# Decoupling the two spins with squares of Cholesky vectors: one Si–C π bond and two lone pairs of the molecule C=[Si](N)O

The molecule CH₅NOSi (SMILES C=[Si](N)O). Bond lengths in Å: C–Si 1.76. We keep 6 electrons in 4 localized RHF/6-31G* orbitals, and freeze the other 34. Filled in the mean field: 1 = p(O), 2 = p(N), 3 = π(C–Si). Empty: 4 = π*(C–Si). The exchange integrals (pq|pq) listed below are rounded up, to keep the repulsion positive.

H = Σ h_pq E_pq + ½ Σ (pq|rs) (E_pq E_rs − δ_qr E_ps), where E_pq = a†_p↑ a_q↑ + a†_p↓ a_q↓. It is defined by these rounded integrals, in units of 10 millihartree, with h_pq = h_qp and (pq|rs) = (qp|rs) = (rs|pq). Any others are zero.
h11 = −205, h22 = −185, h33 = −148, h44 = −139, h12 = −1, h13 = −4, h14 = −5, h23 = −4, h24 = −3, h34 = 8
(11|11) = 72, (11|22) = 20, (11|33) = 20, (11|44) = 27, (22|22) = 62, (22|33) = 19, (22|44) = 27, (33|33) = 42, (33|44) = 34, (44|44) = 35
(12|12) = 1, (13|13) = 1, (14|14) = 3, (23|23) = 1, (24|24) = 4, (34|34) = 9
(11|12) = −1, (11|14) = 10, (11|23) = 1, (11|24) = −1, (11|34) = −4, (22|12) = −1, (22|13) = 1, (22|14) = −1, (22|24) = 9, (22|34) = −4, (33|13) = −1, (33|14) = −2, (33|23) = −1, (33|24) = −2, (33|34) = 7, (44|14) = −1, (44|24) = −1
(13|34) = −1, (23|34) = −1

Proved bounds are rounded outwards, and the gaps between them come from the printed numbers. Means, estimates and other approximate numbers below are rounded one at a time, so a list of them can miss its exact total in the last digit, and one that shows as zero may just be small. The bounds and gains that are used to compare choices come from unrounded coefficients, so a proof with rounded ones can differ from them. Choices that are combined are tuned again together, so their gains do not simply add.

The aim is to bound the lowest energy E of 6 electrons from below. Every level has a state with three electrons of each spin. One spin then has 4 states, against 16 for both together. So the plan is to pay for the repulsion between opposite spins with squares, and to solve what is left for each spin exactly.

## A trial state

H is small enough to diagonalize numerically, so we use the ground state and its energy to choose a short trial state, allowing up to seven configurations and 26 determinants in all. For an upper bound, mix these configurations, where |2↑2↓⟩ means a†_1↑ a†_1↓ a†_2↑ a†_3↑ a†_3↓ a†_4↓ acting on the vacuum, and so on:
φ1 = |2220⟩
φ2 = |2202⟩
φ3 = |2022⟩
φ4 = |2↑2↓⟩ − |2↓2↑⟩
The determinant |2220⟩ has the energy −2·205 − 2·185 − 2·148 + 72 + 62 + 42 + 4·20 + 4·20 + 4·19 − 2·1 − 2·1 − 2·1 = −670. By the Slater–Condon rules, the lower triangle of ⟨φi|H + 670|φj⟩ is
φ1: 0
φ2: 9, 61
φ3: 4, 1, 133
φ4: 2, 2, −18, 98
Take ψ = 50 φ1 − 7 φ2 − 2 φ3 − φ4. Then ⟨ψ|H + 670|ψ⟩ = −3697 and ⟨ψ|ψ⟩ = 2555, so E ≤ −670 − 3697/2555 ≤ −671.44.

## The repulsion between the spins

For one spin, let δn1 be the occupation of orbital 1 less its value in φ1, let T12 = a†_1 a_2 + a†_2 a_1, and so on, and let X_pq be δn_p for p = q and T_pq for p < q. Then
H = −294 + H↑ + H↓ + C, with C = Σ (pq|rs) X_pq↑ X_rs↓.
Here H↑ has all the terms that act only on up electrons, along with the mean field of the down electrons in φ1, and likewise H↓. Eliminate δn4, since the δn add up to zero, and factorize C by Cholesky's method, each time taking the largest remaining diagonal element among the T that excite φ1. With the vectors rounded, and their weights lowered to keep the rest positive,
C = 8.9 L1↑ L1↓ + 3.9 L2↑ L2↓ + 2.9 L3↑ L3↓ + C′
L1 = T34 − 0.44 δn1 − 0.44 δn2 + 0.78 δn3 − 0.11 T13 − 0.11 T23
L2 = T24 + 2.5 δn2 − 0.25 δn3
L3 = T14 + 3.67 δn1 − 0.33 δn3
Exact elimination shows that the matrix of C′ is positive too, so C′ is a sum of more such terms.

## The plain squares

The square (L↑ + L↓)² shows that L↑ L↓ ≥ −½ L↑² − ½ L↓². Using this for every term cancels the repulsion within each spin too, and leaves each spin the one-electron operator
F = −196 − 19.5 δn1 − 17 δn2 − 12.5 δn3 + 11.5 δn4 − 4 T12 − 3.5 T13 + 5 T14 − 3.5 T23 + 5.5 T24 + 2.5 T34
Its lowest eigenvalue, rounded down and checked in exact arithmetic, gives Onsager's bound, E ≥ −294 − 2·197.66 = −689.32, which is about 17.88 below the upper bound. In φ1, each T_ia from a filled to an empty orbital has ⟨T_ia²⟩ = 1, so these squares have the mean Σ (ia|ia) = 3 + 4 + 9 = 16.

## Squares that nearly vanish

Let A be the anti-Hermitian partner of L, with a†_i a_a − a†_a a_i in place of each such T_ia, and no other terms. Then L + A annihilates φ1. For any w > 0 and any y,
w |L↑ + y A↑ + L↓/4w|² = ½ L↑ L↓ + w |L↑ + y A↑|² + L↓²/16w,
where |B|² = B†B, and the same square with the spins exchanged pays for the other half. The plain square has w = ¼ and y = 0. With y near 1, a larger w lowers φ1 less, but lowers the state that L excites more. Suppose that L has the weight K, and that the state excited by its first T lies Δ above φ1 in F. If nothing else mattered, the best values would be w = √(Δ² + K²)/4K and y = Δ/√(Δ² + K²), and would raise the bound by K + Δ − √(Δ² + K²).

That estimate takes each vector alone, and ignores all other states and terms. The last column is what each really adds to those above it, with every w and y tuned (computed, not proved).

| vector | K | Δ | estimated w | estimated gain | computed gain |
| --- | --- | --- | --- | --- | --- |
| L1 | 8.9 | 24 | 0.7 | 7.30 | 6.05 |
| L2 | 3.9 | 28.5 | 1.8 | 3.63 | 5.06 |
| L3 | 2.9 | 31 | 2.7 | 2.76 | 4.18 |

Treat L1, L2 and L3, and keep the plain squares for the rest. Each spin is then left with the matrix F − Σ K (w |L + y A|² + L²/16w − ½ L²). Rounding can spoil the best w and y, so for a proof we tune them three times, with different safety margins, and keep the best rounded set.
Tuning gives (w, y) = (0.55, 0.87) for L1, (w, y) = (0.68, 1.22) for L2 and (w, y) = (0.74, 1.06) for L3. With one spin's occupations written in a row, the diagonal elements of its matrix are then about
1110: −190.0, 1101: −186.8, 1011: −185.9, 0111: −185.9
Its lowest eigenvector has a weight of about 0.92 on the mean field, and its lowest eigenvalue is at least −190.04. So E ≥ −294 − 2·190.04 = −674.08.

The lower bound is at most 2.64 below the upper bound. Evaluating each nonnegative part in ψ shows where that slack lies.

| part | slack |
| --- | --- |
| the squares for L1 | 0.65 |
| the squares for L2 | 0.75 |
| the squares for L3 | 0.51 |
| the plain squares for the rest of C | 0.49 |
| each spin's matrix, above its lowest eigenvalue | 0.22 |
| rounding of the total and of the rows above | 0.02 |

We also tried measuring each X in the squares from a new centre, found by a numerical search. A proof with the new centres raises the bound by only about 0.26, so keep the simpler one.

## Result

So −674.08 ≤ E ≤ −671.44 is proved for this Hamiltonian. The window is 2.64 wide (about 26 millihartree), against the 1.44 by which the upper bound lies below the mean-field determinant. Diagonalizing in floating point gives E ≈ −671.52, which isn't part of the proof.

# The same method for one C=C bond and one lone pair of vinyl acetate with its H7–C1–C2–O3 dihedral at 0°

Vinyl acetate (C₄H₆O₂, SMILES C=COC(C)=O, with its heavy atoms numbered from the left), with its H7–C1–C2–O3 dihedral at 0°. Bond lengths in Å: C1–C2 1.32. We keep 6 electrons in 5 localized RHF/6-31G* orbitals, and freeze the other 40. Filled in the mean field: 1 = σ(C1–C2), 2 = p(O3), 3 = π(C1–C2). Empty: 4 = π*(C1–C2), 5 = σ*(C1–C2). The exchange integrals (pq|pq) listed below are rounded up, to keep the repulsion positive.

H = Σ h_pq E_pq + ½ Σ (pq|rs) (E_pq E_rs − δ_qr E_ps), where E_pq = a†_p↑ a_q↑ + a†_p↓ a_q↓. It is defined by these rounded integrals, in units of 5 millihartree, with h_pq = h_qp and (pq|rs) = (qp|rs) = (rs|pq). Any others are zero.
h11 = −647, h22 = −476, h33 = −474, h44 = −424, h55 = −374, h15 = 17, h23 = −20, h24 = 5, h34 = 26
(11|11) = 156, (11|22) = 56, (11|33) = 106, (11|44) = 104, (11|55) = 138, (22|22) = 142, (22|33) = 53, (22|44) = 60, (22|55) = 57, (33|33) = 93, (33|44) = 93, (33|55) = 101, (44|44) = 99, (44|55) = 105, (55|55) = 134
(12|12) = 1, (13|13) = 15, (14|14) = 5, (15|15) = 29, (23|23) = 1, (24|24) = 5, (25|25) = 1, (34|34) = 27, (35|35) = 6, (45|45) = 9
(11|15) = −2, (11|23) = 1, (11|24) = −7, (11|34) = −2, (22|15) = −7, (22|23) = 2, (22|24) = 16, (22|34) = −12, (33|23) = 1, (33|24) = −6, (44|15) = −2, (44|23) = 1, (44|24) = −6, (44|34) = −3, (55|15) = −1, (55|23) = 1, (55|24) = −7, (55|34) = −1
(12|14) = −1, (12|35) = −1, (13|14) = −1, (13|25) = −1, (13|45) = 10, (14|35) = 5, (14|45) = −1, (15|23) = −3, (15|34) = 21, (23|34) = −4, (24|34) = −1, (25|45) = −1

The aim is to bound the lowest energy E of 6 electrons from below. Every level has a state with three electrons of each spin. One spin then has 10 states, against 100 for both together.

## A trial state

H is small enough to diagonalize numerically, so we use the ground state and its energy to choose a short trial state, allowing up to seven configurations and 26 determinants in all. For an upper bound, mix these configurations, where |2↑↓20⟩ means a†_1↑ a†_1↓ a†_2↑ a†_3↓ a†_4↑ a†_4↓ acting on the vacuum, and so on:
φ1 = |22200⟩
φ2 = |22020⟩
φ3 = |↑2↑↓↓⟩ − 2|↑2↓↑↓⟩ + |↑2↓↓↑⟩ + |↓2↑↑↓⟩ − 2|↓2↑↓↑⟩ + |↓2↓↑↑⟩
φ4 = |02202⟩
φ5 = |02022⟩
φ6 = |2↑↓20⟩ − |2↓↑20⟩
φ7 = |20220⟩
The determinant |22200⟩ has the energy −2·647 − 2·476 − 2·474 + 156 + 142 + 93 + 4·56 + 4·106 + 4·53 − 2·1 − 2·15 − 2·1 = −1977. By the Slater–Condon rules, the lower triangle of ⟨φi|H + 1977|φj⟩ is
φ1: 0
φ2: 27, 138
φ3: 126, 66, 4416
φ4: 29, 0, 66, 526
φ5: 0, 29, 126, 27, 662
φ6: 2, −26, 0, 0, 0, 364
φ7: 5, 1, 0, 0, 0, −28, 353
Take ψ = 200 φ1 − 36 φ2 − 5 φ3 − 10 φ4 + 3 φ5 − 4 φ6 − 3 φ7. Then ⟨ψ|H + 1977|ψ⟩ = −398441 and ⟨ψ|ψ⟩ = 41746, so E ≤ −1977 − 398441/41746 ≤ −1986.54.

## The repulsion between the spins

For one spin, let δn1 be the occupation of orbital 1 less its value in φ1, let T12 = a†_1 a_2 + a†_2 a_1, and so on, and let X_pq be δn_p for p = q and T_pq for p < q. Then
H = −821 + H↑ + H↓ + C, with C = Σ (pq|rs) X_pq↑ X_rs↓.
Eliminate δn5, since the δn add up to zero, and factorize C by Cholesky's method, each time taking the largest remaining diagonal element among the T that excite φ1. With the vectors rounded, and their weights lowered to keep the rest positive,
C = 28.7 L1↑ L1↓ + 12 L2↑ L2↓ + 5.9 L3↑ L3↓ + 4.8 L4↑ L4↓ + 0.9 L5↑ L5↓ + 0.9 L6↑ L6↓ + C′
L1 = T15 − 0.03 δn1 − 0.21 δn2 + 0.03 δn3 − 0.03 δn4 − 0.1 T23 + 0.72 T34
L2 = T34 − 0.03 δn1 − 0.55 δn2 + 0.03 δn3 − 0.11 δn4 + 0.03 T15 − 0.16 T23 − 0.08 T24
L3 = T35 − 0.17 T12 + 0.83 T14
L4 = T24 − 0.01 δn1 + 4.56 δn2 + 0.21 δn3 + 0.18 δn4 + 0.01 T15 − 0.03 T23 − 0.01 T34
L5 = T25 − T13 − T45
L6 = T14 − 0.18 T12 − 1.07 T13 + 0.11 T35 − 1.07 T45
Exact elimination shows that the matrix of C′ is positive too, so C′ is a sum of more such terms.

## The plain squares

The square (L↑ + L↓)² shows that L↑ L↓ ≥ −½ L↑² − ½ L↓². Using this for every term cancels the repulsion within each spin too, and leaves each spin the one-electron operator
F = −614.5 − 114 δn1 − 49 δn2 − 41 δn3 + 17.5 δn4 + 128.5 δn5 + T15 − 13 T23 + 9 T24
Its lowest eigenvalue, rounded down and checked in exact arithmetic, gives Onsager's bound, E ≥ −821 − 2·615.76 = −2052.52, which is about 65.98 below the upper bound. In φ1, each T_ia from a filled to an empty orbital has ⟨T_ia²⟩ = 1, so these squares have the mean Σ (ia|ia) = 5 + 29 + 5 + 1 + 27 + 6 = 73.

## Squares that nearly vanish

The last column is what each really adds to those above it, with every w and y tuned (computed, not proved).

| vector | K | Δ | estimated w | estimated gain | computed gain |
| --- | --- | --- | --- | --- | --- |
| L1 | 28.7 | 242.5 | 2.1 | 27.01 | 32.80 |
| L2 | 12 | 58.5 | 1.2 | 10.78 | 4.53 |
| L3 | 5.9 | 169.5 | 7.2 | 5.80 | 8.71 |
| L4 | 4.8 | 66.5 | 3.5 | 4.63 | 9.10 |
| L5 | 0.9 | 177.5 | 49.3 | 0.90 | 0.73 |
| L6 | 0.9 | 131.5 | 36.5 | 0.90 | 0.80 |

Treat L1, L2, L3, L4, L5 and L6, and keep the plain squares for the rest.
Tuning gives (w, y) = (0.54, 0.85) for L1, (w, y) = (0.36, 0.7) for L2, (w, y) = (3.1, 1.04) for L3, (w, y) = (0.48, 1.27) for L4, (w, y) = (0.62, 1.07) for L5 and (w, y) = (0.64, 1.16) for L6. With one spin's occupations written in a row, the lowest diagonal elements of its matrix are then about
11100: −587.7, 11010: −576.3, 10110: −556.0, 01110: −534.0, 11001: −515.4, 10101: −440.0, 10011: −506.6, 01011: −512.5
Its lowest eigenvector has a weight of about 1.00 on the mean field, and its lowest eigenvalue is at least −587.78. So E ≥ −821 − 2·587.78 = −1996.56.

The lower bound is at most 10.02 below the upper bound.

| part | slack |
| --- | --- |
| the squares for L1 | 3.07 |
| the squares for L2 | 1.61 |
| the squares for L3 | 0.13 |
| the squares for L4 | 1.50 |
| the squares for L5 | 0.22 |
| the squares for L6 | 0.23 |
| the plain squares for the rest of C | 1.63 |
| each spin's matrix, above its lowest eigenvalue | 1.62 |
| rounding of the total and of the rows above | 0.01 |

We also tried measuring each X in the squares from a new centre, found by a numerical search. A proof with the new centres raises the bound by only about 0.48, so keep the simpler one.

## Result

So −1996.56 ≤ E ≤ −1986.54 is proved for this Hamiltonian. The window is 10.02 wide (about 50 millihartree), against the 9.54 by which the upper bound lies below the mean-field determinant. Diagonalizing in floating point gives E ≈ −1986.68, which isn't part of the proof.

# The same method for 6 electrons in 5 orbitals of vinyl acetate with its H7–C1–C2–O3 dihedral at 85°

Vinyl acetate (C₄H₆O₂, SMILES C=COC(C)=O, with its heavy atoms numbered from the left), turned about its C1–C2 bond so that the dihedral H7–C1–C2–O3 is 85° (from 0°). Bond lengths in Å: C1–C2 1.32; C2–O3 1.38. We keep 6 electrons in 5 localized RHF/6-31G* orbitals, and freeze the other 40. Filled in the mean field: 1 = σ(C1–C2), 2 = p(O3), 3 = π(C1–C2). Empty: 4 = σ*(C1–C2–O3), 5 = σ*(C1–C2). The exchange integrals (pq|pq) listed below are rounded up, to keep the repulsion positive.

H = Σ h_pq E_pq + ½ Σ (pq|rs) (E_pq E_rs − δ_qr E_ps), where E_pq = a†_p↑ a_q↑ + a†_p↓ a_q↓. It is defined by these rounded integrals, in millihartree, with h_pq = h_qp and (pq|rs) = (qp|rs) = (rs|pq). Any others are zero.
h11 = −3232, h22 = −2385, h33 = −2228, h44 = −2083, h55 = −1856, h12 = −10, h13 = −33, h14 = 16, h15 = 40, h23 = −82, h24 = 38, h25 = −1, h34 = 99, h35 = 11, h45 = −44
(11|11) = 782, (11|22) = 291, (11|33) = 507, (11|44) = 504, (11|55) = 690, (22|22) = 689, (22|33) = 255, (22|44) = 424, (22|55) = 287, (33|33) = 457, (33|44) = 415, (33|55) = 495, (44|44) = 548, (44|55) = 501, (55|55) = 669
(12|12) = 2, (13|13) = 57, (14|14) = 26, (15|15) = 142, (23|23) = 6, (24|24) = 36, (25|25) = 2, (34|34) = 89, (35|35) = 30, (45|45) = 36
(11|12) = 5, (11|13) = −2, (11|14) = 9, (11|15) = −15, (11|23) = 13, (11|24) = −38, (11|25) = 2, (11|34) = −14, (11|35) = −4, (11|45) = 16, (22|12) = −4, (22|13) = 19, (22|14) = −21, (22|15) = −40, (22|23) = −2, (22|24) = 76, (22|25) = −6, (22|34) = −62, (22|35) = 3, (22|45) = 8, (33|12) = 4, (33|13) = −2, (33|14) = 5, (33|15) = 33, (33|23) = 3, (33|24) = −29, (33|25) = 2, (33|34) = 36, (33|35) = −8, (33|45) = 8, (44|12) = 4, (44|13) = 19, (44|14) = −18, (44|15) = −55, (44|23) = 19, (44|24) = −13, (44|25) = −2, (44|34) = −62, (44|35) = −3, (44|45) = 13, (55|12) = 4, (55|13) = −6, (55|14) = 9, (55|15) = 3, (55|23) = 11, (55|24) = −38, (55|25) = 3, (55|34) = 2, (55|35) = −6, (55|45) = 8
(12|13) = 2, (12|14) = −4, (12|23) = 1, (12|24) = −3, (12|25) = −1, (12|34) = −2, (12|35) = −4, (12|45) = 2, (13|14) = −11, (13|23) = 3, (13|24) = −1, (13|25) = −6, (13|34) = −3, (13|35) = 12, (13|45) = 37, (14|15) = 11, (14|23) = −3, (14|25) = 3, (14|34) = 14, (14|35) = 19, (14|45) = −13, (15|23) = −16, (15|24) = 5, (15|25) = 1, (15|34) = 82, (15|35) = −8, (15|45) = 9, (23|24) = −8, (23|34) = −17, (23|45) = 1, (24|25) = −1, (24|34) = 3, (24|35) = 2, (24|45) = −1, (25|34) = 2, (25|35) = 1, (25|45) = −5, (34|35) = −2, (34|45) = 4, (35|45) = 1

The aim is to bound the lowest energy E of 6 electrons from below. Every level has a state with three electrons of each spin. One spin then has 10 states, against 100 for both together.

## A trial state

H is small enough to diagonalize numerically, so we use the ground state and its energy to choose a short trial state, allowing up to seven configurations and 26 determinants in all. For an upper bound, mix these configurations, where |22↑↓0⟩ means a†_1↑ a†_1↓ a†_2↑ a†_2↓ a†_3↑ a†_4↓ acting on the vacuum, and so on:
φ1 = |22200⟩
φ2 = |↑2↑↓↓⟩ − 2|↑2↓↑↓⟩ + |↑2↓↓↑⟩ + |↓2↑↑↓⟩ − 2|↓2↑↓↑⟩ + |↓2↓↑↑⟩
φ3 = |02202⟩
φ4 = |22020⟩
φ5 = |22↑↓0⟩ − |22↓↑0⟩
φ6 = |20220⟩
φ7 = |22002⟩
The determinant |22200⟩ has the energy −2·3232 − 2·2385 − 2·2228 + 782 + 689 + 457 + 4·291 + 4·507 + 4·255 − 2·2 − 2·57 − 2·6 = −9680. By the Slater–Condon rules, the lower triangle of ⟨φi|H + 9680|φj⟩ is
φ1: 0
φ2: 492, 22632
φ3: 142, 270, 2629
φ4: 89, 270, 0, 1047
φ5: 4, −528, 0, −192, 1050
φ6: 36, 0, 0, 6, 16, 1741
φ7: 30, −222, 57, 36, 2, 0, 1654
Take ψ = 100 φ1 − 2 φ2 − 5 φ3 − 8 φ4 − 3 φ5 − 2 φ6 − 2 φ7. Then ⟨ψ|H + 9680|ψ⟩ = −264297 and ⟨ψ|ψ⟩ = 10163, so E ≤ −9680 − 264297/10163 ≤ −9706.0.

## The repulsion between the spins

For one spin, let δn1 be the occupation of orbital 1 less its value in φ1, let T12 = a†_1 a_2 + a†_2 a_1, and so on, and let X_pq be δn_p for p = q and T_pq for p < q. Then
H = −4034 + H↑ + H↓ + C, with C = Σ (pq|rs) X_pq↑ X_rs↓.
Eliminate δn5, since the δn add up to zero, and factorize C by Cholesky's method, each time taking the largest remaining diagonal element among the T that excite φ1. Stop when that element is 2 millihartree or less. With the vectors rounded, and their weights lowered to keep the rest positive,
C = 140 L1↑ L1↓ + 41 L2↑ L2↓ + 35 L3↑ L3↓ + 28 L4↑ L4↓ + 11 L5↑ L5↓ + C′
L1 = T15 − 0.13 δn1 − 0.3 δn2 + 0.21 δn3 − 0.41 δn4 + 0.08 T14 − 0.11 T23 + 0.04 T24 + 0.01 T25 + 0.58 T34 − 0.06 T35 + 0.06 T45
L2 = T34 − 0.13 δn1 − 0.95 δn2 + 0.4 δn3 − 0.73 δn4 − 0.05 T12 − 0.07 T13 + 0.18 T14 + 0.02 T15 − 0.19 T23 − 0.01 T24 + 0.03 T25 + 0.07 T35 − 0.02 T45
L3 = T24 + 0.02 δn1 + 3.22 δn2 + 0.22 δn3 + 0.75 δn4 − 0.08 T12 − 0.03 T13 − 0.01 T14 − 0.02 T15 − 0.21 T23 − 0.03 T25 + 0.07 T35 − 0.04 T45
L4 = T35 + 0.04 δn1 + 0.05 δn2 − 0.07 δn3 − 0.01 δn4 − 0.13 T12 + 0.42 T13 + 0.66 T14 + 0.01 T15 + 0.04 T25 + 0.06 T45
L5 = T14 + 0.15 δn1 − 1.68 δn2 − 0.69 δn3 − 1.43 δn4 − 0.11 T12 − 1.58 T13 − 0.05 T15 − 0.04 T23 + 0.17 T25 + 0.01 T34 + 0.06 T35 − 1.27 T45
Exact elimination shows that the matrix of C′ is positive too, so C′ is a sum of more such terms.

## The plain squares

The square (L↑ + L↓)² shows that L↑ L↓ ≥ −½ L↑² − ½ L↓². Using this for every term cancels the repulsion within each spin too, and leaves each spin the one-electron operator
F = −2985.5 − 576.5 δn1 − 282.5 δn2 − 109.5 δn3 + 235.5 δn4 + 648.5 δn5 − 2.5 T12 − 4.5 T13 + 5 T14 + 3 T15 − 57.5 T23 + 37.5 T24 − 3 T25 + 41 T34 − 2 T35 + 5.5 T45
Its lowest eigenvalue, rounded down and checked in exact arithmetic, gives Onsager's bound, E ≥ −4034 − 2·2992.2 = −10018.4, which is about 312.4 below the upper bound. In φ1, each T_ia from a filled to an empty orbital has ⟨T_ia²⟩ = 1, so these squares have the mean Σ (ia|ia) = 26 + 142 + 36 + 2 + 89 + 30 = 325.

## Squares that nearly vanish

The last column is what each really adds to those above it, with every w and y tuned (computed, not proved).

| vector | K | Δ | estimated w | estimated gain | computed gain |
| --- | --- | --- | --- | --- | --- |
| L1 | 140 | 1225 | 2.2 | 132.0 | 156.4 |
| L2 | 41 | 345 | 2.1 | 38.6 | 36.9 |
| L3 | 35 | 518 | 3.7 | 33.8 | 32.8 |
| L4 | 28 | 758 | 6.8 | 27.5 | 39.8 |
| L5 | 11 | 812 | 18.5 | 10.9 | 4.2 |

Treat L1, L2, L3, L4 and L5, and keep the plain squares for the rest.
Tuning gives (w, y) = (0.7, 0.94) for L1, (w, y) = (0.5, 1.09) for L2, (w, y) = (1.05, 0.92) for L3, (w, y) = (2.4, 1.11) for L4 and (w, y) = (0.48, 0.71) for L5. With one spin's occupations written in a row, the lowest diagonal elements of its matrix are then about
11100: −2856, 11010: −2808, 10110: −2654, 01110: −2336, 11001: −2511, 10101: −2249, 10011: −2471, 01011: −2358
Its lowest eigenvector has a weight of about 0.99 on the mean field, and its lowest eigenvalue is at least −2857.4. So E ≥ −4034 − 2·2857.4 = −9748.8.

The lower bound is at most 42.8 below the upper bound.

| part | slack |
| --- | --- |
| the squares for L1 | 10.9 |
| the squares for L2 | 7.1 |
| the squares for L3 | 3.8 |
| the squares for L4 | 1.7 |
| the squares for L5 | 3.6 |
| the plain squares for the rest of C | 8.4 |
| each spin's matrix, above its lowest eigenvalue | 7.3 |

## Recentring

Each spin can now move away from the mean field without paying for the repulsion between the two spins' displacements. To make it pay, measure each X from a new centre x. Then
C = Σ (pq|rs) [(X↑ − x)_pq (X↓ − x)_rs + x_pq (X↑ + X↓ − x)_rs].
Treat the first term as before, with the same A, and give each spin its own linear term and half of the constant. The best centres are the means of the X in the lowest state, or mixture of states, that results.

In the present eigenvector, the largest means are about −0.02 for T15, −0.10 for T24 and −0.13 for T34. A numerical search leads to the centres −0.05 for δn3, 0.05 for δn4, 0.01 for T14, 0.02 for T15, 0.03 for T23, −0.02 for T24 and −0.01 for T34.
Tuning gives (w, y) = (0.79, 0.91) for L1, (w, y) = (0.52, 0.91) for L2, (w, y) = (0.96, 1.03) for L3, (w, y) = (2.7, 1.06) for L4 and (w, y) = (0.65, 0.99) for L5. With one spin's occupations written in a row, the lowest diagonal elements of its matrix are then about
11100: −2853, 11010: −2801, 10110: −2641, 01110: −2356, 11001: −2535, 10101: −2238, 10011: −2476, 01011: −2420
Its lowest eigenvector has a weight of about 1.00 on the mean field, and its lowest eigenvalue is at least −2853.9. So E ≥ −4034 − 2·2853.9 = −9741.8.

The lower bound is at most 35.8 below the upper bound.

| part | slack |
| --- | --- |
| the squares for L1 | 8.6 |
| the squares for L2 | 6.6 |
| the squares for L3 | 3.9 |
| the squares for L4 | 0.8 |
| the squares for L5 | 2.3 |
| the plain squares for the rest of C | 8.5 |
| each spin's matrix, above its lowest eigenvalue | 5.2 |
| rounding of the total and of the rows above | −0.1 |

## Result

So −9741.8 ≤ E ≤ −9706.0 is proved for this Hamiltonian. The window is 35.8 millihartree wide, against the 26 by which the upper bound lies below the mean-field determinant. Diagonalizing in floating point gives E ≈ −9707.5, which isn't part of the proof.